Raising a lower bound with T1 and T2 operators, a few at a time: one C–N σ bond and one N–N σ bond of methylhydrazine with its C–N2 bond stretched to 2.15 Å

Methylhydrazine (CH₆N₂, SMILES CNN, with its heavy atoms numbered from the left), with its C–N2 bond stretched from 1.45 to 2.15 Å. Bond lengths in Å: N2–N3 1.42. We keep 4 electrons in 5 localized RHF/cc-pVDZ orbitals, and freeze the other 22. Filled in the mean field: 1 = σ(N2–N3), 2 = σ(C–N2). Empty: 3 = σ*(C–N2), 4 = σ*(N2–N3), 5 = outer sp(N2). Outer orbitals lie beyond the valence shells.

Let a_p and b_p remove an up and a down electron from orbital p, and E_pq = a_p†a_q + b_p†b_q. Then H = Σ h_pq E_pq + ½ Σ (pq|rs) (E_pq E_rs − δ_qr E_ps) is defined by these rounded integrals, with h_pq = h_qp and (pq|rs) = (qp|rs) = (rs|pq). Any others are set to zero. That can drop small repulsion integrals, apart from their mean field, which we add to h. With that and the rounding, this H is only a model of the active space. Energies are in millihartree.
h11 = −2378, h22 = −1726, h33 = −1397, h44 = −1410, h55 = −618, h12 = −111, h13 = 3, h14 = −166, h15 = 143, h23 = 313, h24 = −43, h25 = 102, h34 = 27, h35 = −160, h45 = 68
(11|11) = 763, (11|22) = 393, (11|33) = 393, (11|44) = 700, (11|55) = 485, (22|22) = 515, (22|33) = 497, (22|44) = 396, (22|55) = 448, (33|33) = 521, (33|44) = 403, (33|55) = 432, (44|44) = 703, (44|55) = 479, (55|55) = 489
(12|12) = 18, (13|13) = 17, (14|14) = 187, (15|15) = 37, (23|23) = 170, (24|24) = 16, (25|25) = 47, (34|34) = 21, (35|35) = 63, (45|45) = 33
(11|12) = 20, (11|13) = 20, (11|14) = 3, (11|15) = −91, (11|23) = −141, (11|24) = 28, (11|25) = −37, (11|34) = −2, (11|35) = 81, (11|45) = −37, (22|12) = 20, (22|13) = −21, (22|14) = 88, (22|15) = −28, (22|23) = −44, (22|24) = 3, (22|25) = −36, (22|34) = 2, (22|35) = 55, (22|45) = −30, (33|12) = 11, (33|13) = −16, (33|14) = 87, (33|15) = −32, (33|23) = −20, (33|25) = −61, (33|34) = 7, (33|35) = 46, (33|45) = −29, (44|12) = 13, (44|13) = 21, (44|14) = 4, (44|15) = −88, (44|23) = −149, (44|24) = 20, (44|25) = −48, (44|34) = 5, (44|35) = 89, (44|45) = −31, (55|12) = 35, (55|13) = −14, (55|14) = 90, (55|15) = −47, (55|23) = −113, (55|24) = 20, (55|25) = −39, (55|34) = −6, (55|35) = 86, (55|45) = −46
(12|13) = −13, (12|14) = 16, (12|15) = −8, (12|23) = −18, (12|24) = 14, (12|25) = −4, (12|34) = −14, (12|35) = 14, (12|45) = −15, (13|14) = −10, (13|15) = 3, (13|23) = −8, (13|24) = −11, (13|25) = 4, (13|34) = 14, (13|35) = −3, (13|45) = 11, (14|15) = −19, (14|23) = −57, (14|24) = −6, (14|25) = −39, (14|34) = 17, (14|35) = 50, (14|45) = −51, (15|23) = 32, (15|24) = −11, (15|25) = 24, (15|34) = 6, (15|35) = −26, (15|45) = 23, (23|24) = −6, (23|25) = 30, (23|34) = −10, (23|35) = −88, (23|45) = 23, (24|25) = −2, (24|34) = −16, (24|35) = 6, (24|45) = −11, (25|34) = −2, (25|35) = −32, (25|45) = 20, (34|35) = 3, (34|45) = 8, (35|45) = −25

E₀ is the lowest energy of this finite-basis H for N↑ = 2 up and N↓ = 2 down electrons. Write u_p = a_p†a_p and d_p = b_p†b_p for the occupations. ⟨H⟩ is linear in the moments, the expectation values of normal-ordered products, which make up the reduced density matrices (RDMs). As H is real, we can take the state to be real, so that a product and its adjoint have the same moment. We also average every state over exchanging up and down, so that ⟨d1⟩ = ⟨u1⟩ and so on. Minimizing ⟨H⟩ over all values of the moments that meet a chosen set of necessary conditions is a semidefinite program, and gives a lower bound (the variational 2-RDM method, or bootstrap).

The N-representability conditions that we impose are:
- Sum rules: ⟨(N↑ − 2)X⟩ = ⟨(N↓ − 2)X⟩ = 0, where X is 1, a_p†a_q or b_p†b_q.
- The square O†O has ⟨O†O⟩ ≥ 0 for every real combination O of the operators in a chosen basis, so that their moment matrix ⟨A†B⟩ is positive semidefinite. It has a block for each way of changing N↑ and N↓, up to exchanging them: a†a (with b†b and 1), a†b, aa, ba, a†a†, a†b†, a and a†. Complete blocks give the P (pair), Q (hole pair) and G (particle–hole) conditions.

For a cubic operator O, the three-body terms cancel in the anticommutator {O†, O} = O†O + OO†, which we take as its square. So ⟨{O†, O}⟩ ≥ 0 is one more condition on the same moments (Erdahl). Cubic operators in the basis get blocks of their own, with entries ⟨{A†, B}⟩. The blocks are a†aa (with b†ba) and b†aa, which if complete give the T2 condition, and aaa and baa, which give T1. As in the T2′ condition, block a†aa can also take linear operators L′ and L″, through ⟨(O + L′)†(O + L′) + (O + L″)(O + L″)†⟩ ≥ 0. We still write this as ⟨{O†, O}⟩, counting L′ and L″ among O's terms and marking them, as in a1′ and a1″.

This H is small enough to diagonalize, so we do that first. To make a trial state, we take the main kets of the exact lowest state, and optimize and round their amplitudes. This trial state, which we don't normalize, gives an upper bound. In its kets, pq creates the singlet pair a_p†b_q† + a_q†b_p†, and pp creates a_p†b_p†.
ψ = 1000|11 22⟩ − 241|11 33⟩ − 96|22 44⟩ + 24|33 44⟩ − 19|11 25⟩ − 19|12 33⟩ − 14|12 34⟩ + 14|14 23⟩ + 14|14 25⟩ + 13|11 34⟩ − 11|11 55⟩ + 10|11 23⟩ − 9|11 35⟩ − 9|22 55⟩ + 8|12 55⟩ − 8|15 23⟩ − 8|22 33⟩ − 7|11 44⟩ + 7|22 34⟩ − 6|12 44⟩ + 6|14 35⟩ + 6|15 24⟩ + 5|22 45⟩ + 4|12 35⟩ − 4|13 44⟩ − 3|11 24⟩ + 3|13 55⟩ + 3|24 33⟩ + 3|33 55⟩ + 2|13 22⟩ − 2|15 22⟩ + 2|15 34⟩ − 2|23 44⟩ − 2|33 45⟩ + 2|35 44⟩ + |23 45⟩ − |24 55⟩ + |44 55⟩
Its energy is U ≈ −5463.511, and its correlation energy, counted from its first ket, is 70. The orbitals hold 1.98, 1.88, 0.11, 0.02 and 0.00 electrons, each rounded separately. By the gap we mean U minus the lower bound, and by a gain or loss a rise or fall of the lower bound. We also use E₀ to judge our progress and decide when to stop.

We start with every linear and quadratic operator in the basis. The bound is then −5465.281.

At each step we look for single operators or small groups that would rule out the current minimizer, and shortlist them, mainly by cheap estimates that use ψ. We try each candidate by solving again, and keep the one that raises the bound most per operator. Those that we show or work through are picked afterwards: the winner, and a sample that favours large gains and violations. Choices are made before rounding, and ties or very near ties are broken arbitrarily. Gains, losses and computed bounds follow from the rounded gaps, so a very small gain or loss shows as zero. Moments, matrix entries, weights and other diagnostics are each rounded from unrounded values, so they can disagree in the last digits, or show as zero when small. Numbers are computed in floating point unless they are called proved. Proved bounds are rounded outwards, and the windows between them come from the printed numbers, as do percentages. By the minimizer we mean the optimal moments, taken near their analytic centre if they aren't unique.

Step 1. The gap is 1.770. We try 13 candidates, and show 7.
Gains from some candidates: b1†a2a1, b3†a4a1 and b3†a3a2 → 0.110; b1†a2a1, b3†a4a1, b3†a3a2 and b4†a3a1 → 0.218; b1†a2a1 and b3†a3a2 → 0.040; b3a2a1, b1a4a1, b1a3a2 and b2a4a2 → 0.144; b4a2a1, b1a3a1, b2a4a1 and b2a3a2 → 0.119; b1a4a1, b1a3a2 and b2a4a2 → 0.096; b3a4a1 and b4a4a2 → 0.030.
A larger group can help where its members can't. So when progress is slow, we may also add many of a block's operators at once, and repeatedly drop those that the certificate needs least. Of the groups along the way that are small enough for one step (never over 14) and keep over 15% of the gain that the pruning starts with, we take the one that gains most per operator. Blocks that are hardly violated or lack fewer than four operators are left out. A dash means that the operators added gain too little to be worth pruning, or that pruning left no such group. In block a†aa the pruning starts from only 64 of the missing operators.
block | lowest eigenvalue if complete | missing operators | gain from all | group left by pruning | its gain | per operator
a†aa | −0.0048 | 185 | 1.722 | u1a4, a1†a3a2, a4†a3a2, b1†b2a2, b1†b3a3, b2†b3a3, b3†b1a3, b4†b3a2, b4†b3a3, a4″ | 0.150 | 0.015
b†aa | −0.0020 | 50 | 1.528 | b2†a4a3, b3†a4a2, b4†a4a1, b4†a3a2 | 0.232 | 0.058
baa | −0.0020 | 50 | 1.319 | b1a3a1, b1a4a1, b1a3a2, b2a4a2, b3a4a3, b4a5a3 | 0.207 | 0.035
We keep b2†a4a3, b3†a4a2, b4†a4a1 and b4†a3a2.

In tables, O combines the new operators, and perhaps some already in the basis, so that its square has a negative average at the minimizer.

Steps 2 to 10, showing only what we keep:
step | gap | add | O | ⟨{O†, O}⟩ | in ψ | gain
2 | 1.538 | b3†a3a2, b4†a3a1 | b3†a3a2 + 0.1 b4†a3a1 − 0.01 b2†a4a3 | −0.00045 | 0.00038 | 0.076
3 | 1.462 | b1†a2a1, b3†a4a1 | b1†a2a1 + 0.6 b3†a4a1 + 0.6 b3†a3a2 | −0.00089 | 0.00049 | 0.066
4 | 1.396 | b4†a4a2 | b4†a4a2 − 0.9 b4†a4a1 − 0.3 b3†a4a2 − 0.2 b4†a3a1 + 0.07 b2†a4a3 | −0.00040 | 0.00049 | 0.033
5 | 1.363 | b5†a5a2 | b3†a3a2 + 0.9 b4†a4a2 + 0.8 b5†a5a2 − 0.6 b1†a2a1 | −0.00041 | 0.000051 | 0.038
6 | 1.325 | b5†a3a2 | b3†a4a1 + 0.6 b5†a3a2 + 0.6 b5†a5a2 + 0.5 b4†a4a1 + 0.4 b4†a4a2 + 0.04 b2†a4a3 | −0.00017 | 0.00037 | 0.040
7 | 1.285 | b2†a5a4 | b3†a4a1 + 0.04 b4†a3a1 + 0.02 b2†a4a3 + 0.014 b2†a5a4 | −0.000081 | 0.00012 | 0.032
8 | 1.253 | b1†a4a3 | b4†a4a1 − 0.6 b1†a2a1 − 0.6 b3†a3a2 + 0.4 b4†a4a2 + 0.13 b3†a4a2 + 0.02 b1†a4a3 | −0.00017 | 0.00026 | 0.033
9 | 1.220 | b2†a3a2 | b3†a3a2 − 0.4 b4†a4a1 − 0.3 b2†a3a2 + 0.05 b4†a3a1 − 0.02 b2†a4a3 − 0.015 b1†a4a3 | −0.000064 | 0.00016 | 0.036
10 | 1.184 | b2†a3a1 | b3†a3a2 + 0.7 b3†a4a1 − 0.3 b2†a3a2 + 0.1 b4†a3a1 + 0.07 b2†a3a1 − 0.015 b1†a4a3 | −0.000081 | 0.00029 | 0.050

The dual solution is a certificate: it writes ⟨H⟩ as the bound plus nonnegative terms, such as weighted squares. A term's slack is its value in ψ, so the slacks add up to the gap and show where the bound, or ψ, falls short. In a tight certificate, an operator's square can therefore have a large weight only if the operator nearly annihilates ψ. A certificate's split into squares isn't unique, so squares that we quote in different places can come from different splits.

Step 11. The gap is 1.134. We try 28 candidates, and show 6.
Terms with most slack, taking at most one from each block: the square of a2†a3 + b2†b3 + 0.8 a2†a5 + 0.8 b2†b5 + … with weight 169 has 0.28; the square of a5a2 + 0.95 a5a1 − 0.46 a4a1 + 0.3 a3a2 + … with weight 373 has 0.06.
Gains from some candidates: b1†a4a2 → 0.011; b2†a2a1 → 0.024; b2†a4a1 → 0.014; b3†a3a1 → 0.021; b4†a4a3 → 0.023; b5†a4a2 → 0.023.
We again add many operators at once and prune them. In block a†aa the pruning starts from only 64 of the missing operators.
block | lowest eigenvalue if complete | missing operators | gain from all | group left by pruning | its gain | per operator
a†aa | −0.0023 | 185 | 1.086 | – | – | –
b†aa | −0.0011 | 35 | 0.892 | b1†a4a1, b1†a5a4, b2†a2a1, b2†a5a3, b3†a3a1, b3†a5a2, b4†a5a1, b5†a3a1, b5†a4a1 | 0.305 | 0.034
baa | −0.0010 | 50 | 0.690 | – | – | –
We keep b1†a4a1, b1†a5a4, b2†a2a1, b2†a5a3, b3†a3a1, b3†a5a2, b4†a5a1, b5†a3a1 and b5†a4a1.

Step 12. The gap is 0.829. We try 29 candidates, and show 4.
Terms with most slack: the square of a1†a4 + b1†b4 − 0.91 a2†a5 − 0.91 b2†b5 + … with weight 180 has 0.20; the square of b3†a3a1 + 0.62 b4†a3a2 + 0.51 b3†a5a2 − 0.37 b2†a2a1 + … with weight 227 has 0.05.
The minimizer has ⟨u3d3⟩ = 0.0559 (0.0554 in ψ) and ⟨u3u4⟩ = 0.00047 (0.00079 in ψ). For A = b3†a4a3, B = b3†a5a3, C = b3†a3a1 and D = b2†a3a1,
⟨{A†, A}⟩ = ⟨u3⟩ + ⟨u3u4⟩ − ⟨u3d3⟩ − ⟨u3d4⟩ = 0.00062
⟨{A†, B}⟩ = ⟨u3a4†a5⟩ − ⟨d3a4†a5⟩ = 0.00048, ⟨{B†, B}⟩ = ⟨u3⟩ + ⟨u3u5⟩ − ⟨u3d3⟩ − ⟨u3d5⟩ = 0.00147
⟨{A†, C}⟩ = −⟨u3a1†a4⟩ + ⟨d3a1†a4⟩ = 0.00037, ⟨{B†, C}⟩ = −⟨u3a1†a5⟩ + ⟨d3a1†a5⟩ = −0.00024, ⟨{C†, C}⟩ = ⟨u3⟩ + ⟨u1u3⟩ − ⟨u1d3⟩ − ⟨u3d3⟩ = 0.0023
⟨{A†, D}⟩ = ⟨a1†b3†b2a4⟩ = −0.00459, ⟨{B†, D}⟩ = ⟨a1†b3†b2a5⟩ = 0.0021, ⟨{C†, D}⟩ = ⟨a2†a3⟩ − ⟨d1a2†a3⟩ − ⟨d3a2†a3⟩ = 0.0026, ⟨{D†, D}⟩ = ⟨u2⟩ + ⟨u1u3⟩ − ⟨u1d2⟩ − ⟨u2d3⟩ = 0.064
So O = A − 0.5B − 0.3C + 0.1D has ⟨{O†, O}⟩ = −0.00022, against 0.00035 in ψ.
Adding b3†a4a3 and b3†a5a3 gains 0.051, and separately they gain 0.013 and 0.007.
Other candidates:
add | O | ⟨{O†, O}⟩ | in ψ | gain
b2†a4a1 | b1†a2a1 − 0.6 b2†a4a1 + 0.3 b5†a3a2 − 0.1 b4†a5a1 − 0.05 b4†a3a1 + 0.01 b1†a4a3 | −0.000072 | 0.00034 | 0.015
b3†a5a1, b3†a4a3, b3†a5a3 | b3†a4a3 − 0.5 b3†a5a3 − 0.3 b3†a3a1 + 0.1 b2†a3a1 + 0.1 b3†a5a1 | −0.00025 | 0.00032 | 0.102
b5†a2a1 | b2†a2a1 − 0.7 b4†a4a1 − 0.3 b1†a4a1 − 0.3 b4†a3a2 − 0.02 b5†a2a1 − 0.01 b2†a5a3 | −0.00018 | 0.00025 | 0.044
We keep b5†a2a1, which takes two electrons from σ(N2–N3) and σ(C–N2) and puts one into outer sp(N2).

Step 13. The gap is 0.785. We try 29 candidates, and show 6.
Gains from some candidates: b1†a4a2 → 0.026; b1†a4a2, b2†a4a1 and b2†a4a2 → 0.085; b2†a4a1 → 0.011; b2†a5a1 → 0.007; b3†a5a1 → 0.006; b4†a2a1 → 0.025.
We again add many operators at once and prune them. In block a†aa the pruning starts from only 64 of the missing operators.
block | lowest eigenvalue if complete | missing operators | gain from all | group left by pruning | its gain | per operator
a†aa | −0.0012 | 185 | 0.737 | – | – | –
b†aa | −0.00068 | 25 | 0.543 | b1†a4a2, b2†a4a1, b3†a5a3, b3†a5a4, b5†a5a1, b5†a4a2, b5†a4a3 | 0.246 | 0.035
baa | −0.00056 | 50 | 0.379 | – | – | –
We keep b1†a4a2, b2†a4a1, b3†a5a3, b3†a5a4, b5†a5a1, b5†a4a2 and b5†a4a3.

Step 14. The gap is 0.539. We try 23 candidates.
Slack in each block or other part of the certificate, leaving out any that rounds to zero: a†a 0.26, a†b 0.02, aa 0.01, ba 0.07, a†b† 0.04, b†aa 0.14.
Terms with most slack: the square of a1†a4 + b1†b4 − 0.48 a2†a5 + 0.5 + … with weight 339 has 0.16; the square of b3†a4a1 − 0.92 b3†a5a2 − 0.9 b3†a3a1 − 0.79 b5†a5a2 + … with weight 129 has 0.040.
As a check, we then solve for each operator not yet in block b†aa, with these gains: b1†a3a1 → 0.008; b1†a5a1 → 0.008; b1†a3a2 → 0.015; b1†a5a2 → 0.012; b1†a5a3 → 0.021; b2†a5a1 → 0.020; b2†a4a2 → 0.019; b2†a5a2 → 0.007; b3†a2a1 → 0.019; b3†a5a1 → 0.013; b3†a4a3 → 0.019; b4†a2a1 → 0.015; b4†a5a2 → 0.005; b4†a4a3 → 0.022; b4†a5a3 → 0.008; b4†a5a4 → 0.024; b5†a5a3 → 0.021; b5†a5a4 → 0.016.
The best of these is also the best of our candidates. We keep b4†a5a4, which takes two electrons from σ*(N2–N3) and outer sp(N2) and puts one into σ*(N2–N3).

Step 15. The gap is 0.515. We try 21 candidates, and show 1.
add | O | ⟨{O†, O}⟩ | in ψ | gain
b2†a5a1 | (no short one found with round coefficients and a sizeable violation) | – | – | 0.022
We keep b2†a5a1, which takes two electrons from σ(N2–N3) and outer sp(N2) and puts one into σ(C–N2). Since b2†a5a1 takes an electron from the nearly empty outer sp(N2), and its adjoint puts an electron into the nearly full σ(N2–N3), both nearly annihilate ψ, and its square averages to only 0.0092 there.

Step 16. The gap is 0.493. We try 21 candidates, and show 1.
add | O | ⟨{O†, O}⟩ | in ψ | gain
b3†a5a1 | (no short one found with round coefficients and a sizeable violation) | – | – | 0.021
We keep b3†a5a1, which takes two electrons from σ(N2–N3) and outer sp(N2) and puts one into σ*(C–N2). Since b3†a5a1 takes an electron from the nearly empty outer sp(N2), and its adjoint puts an electron into the nearly full σ(N2–N3), both nearly annihilate ψ, and its square averages to only 0.0024 there. The new certificate has b3†a5a1 in the square of b5†a5a2 + 0.98 b3†a5a2 − 0.73 b2†a4a1 + 0.49 b3†a3a1 + 0.45 b3†a5a1 + …, with weight 137, and its cross terms with b3†a5a1 supply 60 of the coefficient 312 of ⟨u1a3†a5⟩ in ⟨H⟩.

Step 17. The gap is 0.472. We try 20 candidates, and show 1.
add | O | ⟨{O†, O}⟩ | in ψ | gain
b3†a4a3 | (no short one found with round coefficients and a sizeable violation) | – | – | 0.025
We keep b3†a4a3, which takes two electrons from σ*(C–N2) and σ*(N2–N3) and puts one into σ*(C–N2).

Step 18. The gap is 0.447. We try 19 candidates, and show 1.
add | O | ⟨{O†, O}⟩ | in ψ | gain
b5†a5a4 | (no short one found with round coefficients and a sizeable violation) | – | – | 0.028
We keep b5†a5a4, which takes two electrons from σ*(N2–N3) and outer sp(N2) and puts one into outer sp(N2). To see why b5†a5a4 and b2†a5a4 go together, note that (b5†a5a4)†|11 25⟩ = (b2†a5a4)†|11 22⟩. These kets have amplitudes −19 and 1000 in ψ, so they cancel in the adjoint of b5†a5a4 + 0.019 b2†a5a4. Its square averages to 0.00044 in ψ, against 0.00078 for b5†a5a4 alone. The new certificate has b5†a5a4 in the square of b5†a5a4 − 0.85 b2†a4a1 + 0.36 b4†a4a2 + 0.3 b4†a5a4 + …, with weight 252, and its cross terms with b5†a5a4 supply 149 of the coefficient 272 of ⟨a4†a5⟩ in ⟨H⟩.

Step 19. The gap is 0.419. We try 18 candidates, and show 1.
add | O | ⟨{O†, O}⟩ | in ψ | gain
b1†a5a3 | (no short one found with round coefficients and a sizeable violation) | – | – | 0.027
We keep b1†a5a3, which takes two electrons from σ*(C–N2) and outer sp(N2) and puts one into σ(N2–N3).

Step 20. The gap is 0.392. We try 17 candidates, and show 1.
Terms with most slack: the square of a1†a4 + b1†b4 − 0.44 a1†a5 + 0.55 + … with weight 355 has 0.14; the square of b5†a5a2 + 0.92 b4†a4a2 + 0.81 b5†a5a1 − 0.74 b3†a4a1 + … with weight 200 has 0.037.
add | O | ⟨{O†, O}⟩ | in ψ | gain
b3†a2a1 | (no short one found with round coefficients and a sizeable violation) | – | – | 0.020
We keep b3†a2a1, which takes two electrons from σ(N2–N3) and σ(C–N2) and puts one into σ*(C–N2).

Step 21. The gap is 0.372. We try 15 candidates, and show 1.
add | O | ⟨{O†, O}⟩ | in ψ | gain
b2†a4a2 | (no short one found with round coefficients and a sizeable violation) | – | – | 0.020
We keep b2†a4a2, which takes two electrons from σ(C–N2) and σ*(N2–N3) and puts one into σ(C–N2).

Step 22. The gap is 0.352. We try 10 candidates, and show 1.
add | O | ⟨{O†, O}⟩ | in ψ | gain
b4†a2a1 | (no short one found with round coefficients and a sizeable violation) | – | – | 0.014
We keep b4†a2a1, which takes two electrons from σ(N2–N3) and σ(C–N2) and puts one into σ*(N2–N3).

Step 23. The gap is 0.338. We try 9 candidates, and show 6.
Slack by part: a†a 0.175, a†b 0.001, aa 0.001, ba 0.037, a†b† 0.014, b†aa 0.110.
Gains from some candidates: b1†a3a1 → 0.004; b1†a5a1 → 0.011; b1†a3a2 → 0.008; b4†a5a2 → 0.010; b4†a4a3 → 0.009; b5†a5a3 → 0.012.
We again add many operators at once and prune them. In block a†aa the pruning starts from only 64 of the missing operators.
block | lowest eigenvalue if complete | missing operators | gain from all | group left by pruning | its gain | per operator
a†aa | −0.00057 | 185 | 0.290 | – | – | –
b†aa | −0.00019 | 9 | 0.096 | b1†a3a2, b4†a4a3, b5†a5a3 | 0.047 | 0.016
baa | −0.00020 | 50 | 0.080 | – | – | –
We keep b1†a3a2, b4†a4a3 and b5†a5a3.

Steps 24 to 27, showing only what we keep:
step | gap | add | O | ⟨{O†, O}⟩ | in ψ | gain
24 | 0.291 | b1†a5a1 | (no short one found with round coefficients and a sizeable violation) | – | – | 0.016
25 | 0.275 | b4†a5a2 | (no short one found with round coefficients and a sizeable violation) | – | – | 0.013
26 | 0.262 | b1†a5a2 | (no short one found with round coefficients and a sizeable violation) | – | – | 0.010
27 | 0.252 | b1†a3a1 | (no short one found with round coefficients and a sizeable violation) | – | – | 0.005

At steps 2 and 27 we also tried adding many operators at once and pruning them, but got no better small group. With 48 operators added, the bound is −5463.758 and the gap is 0.247. We stop here, after trying two more steps and undoing them, because they gain little per operator. The first one's best candidate, b4†a5a3, would gain only 0.002. Adding many operators at once and pruning them gives no better small group.

Gains from completing one block: a†aa → 0.200; b†aa → 0.005; aaa → 0.000; baa → 0.036.
Completing every cubic block would leave a gap of 0.046.

The sum-of-squares certificate for the conditions that we chose, rounded to rational numbers and verified in exact arithmetic, proves E₀ ≥ −5463.759. These are some of its main squares:
weight | operator | slack
373 | b3a3 + 0.23 b2a2 − 0.19 b5a3 − 0.19 b3a5 + … | 0.007
744 | b5†a5a1 − 0.33 b1†a2a1 − 0.31 b4†a4a1 + 0.21 b5†a4a3 + … | 0.013
674 | b5†a5a2 + 0.36 b4†a4a2 + 0.27 b4†a4a3 + 0.21 b2†a2a1 + … | 0.010
341 | b4†a5a1 − 0.44 b1†a2a1 − 0.44 b5†a4a1 − 0.34 b2†a2a1 + … | 0.010
322 | b2†a4a1 − 0.57 b1†a2a1 − 0.56 b5†a5a4 + 0.5 b4†a4a2 + … | 0.011
201 | b4†a4a2 − 0.63 b3†a3a1 − 0.56 b1†a2a1 + 0.42 b5†a3a2 + … | 0.003
Note that b3a3|11 33⟩ = b2a2|11 22⟩. These kets have amplitudes −241 and 1000 in ψ, so they cancel in b3a3 + 0.24 b2a2. Its square averages to 0.00076 in ψ, against 0.055 for b3a3 alone.

With the trial state, we have proved −5463.759 ≤ E₀ ≤ −5463.511, a window of 0.248, or 0.35% of ψ's correlation energy. Our earlier diagonalization gave E₀ ≈ −5463.547, so the lower bound is off by 0.212 and the upper by 0.036.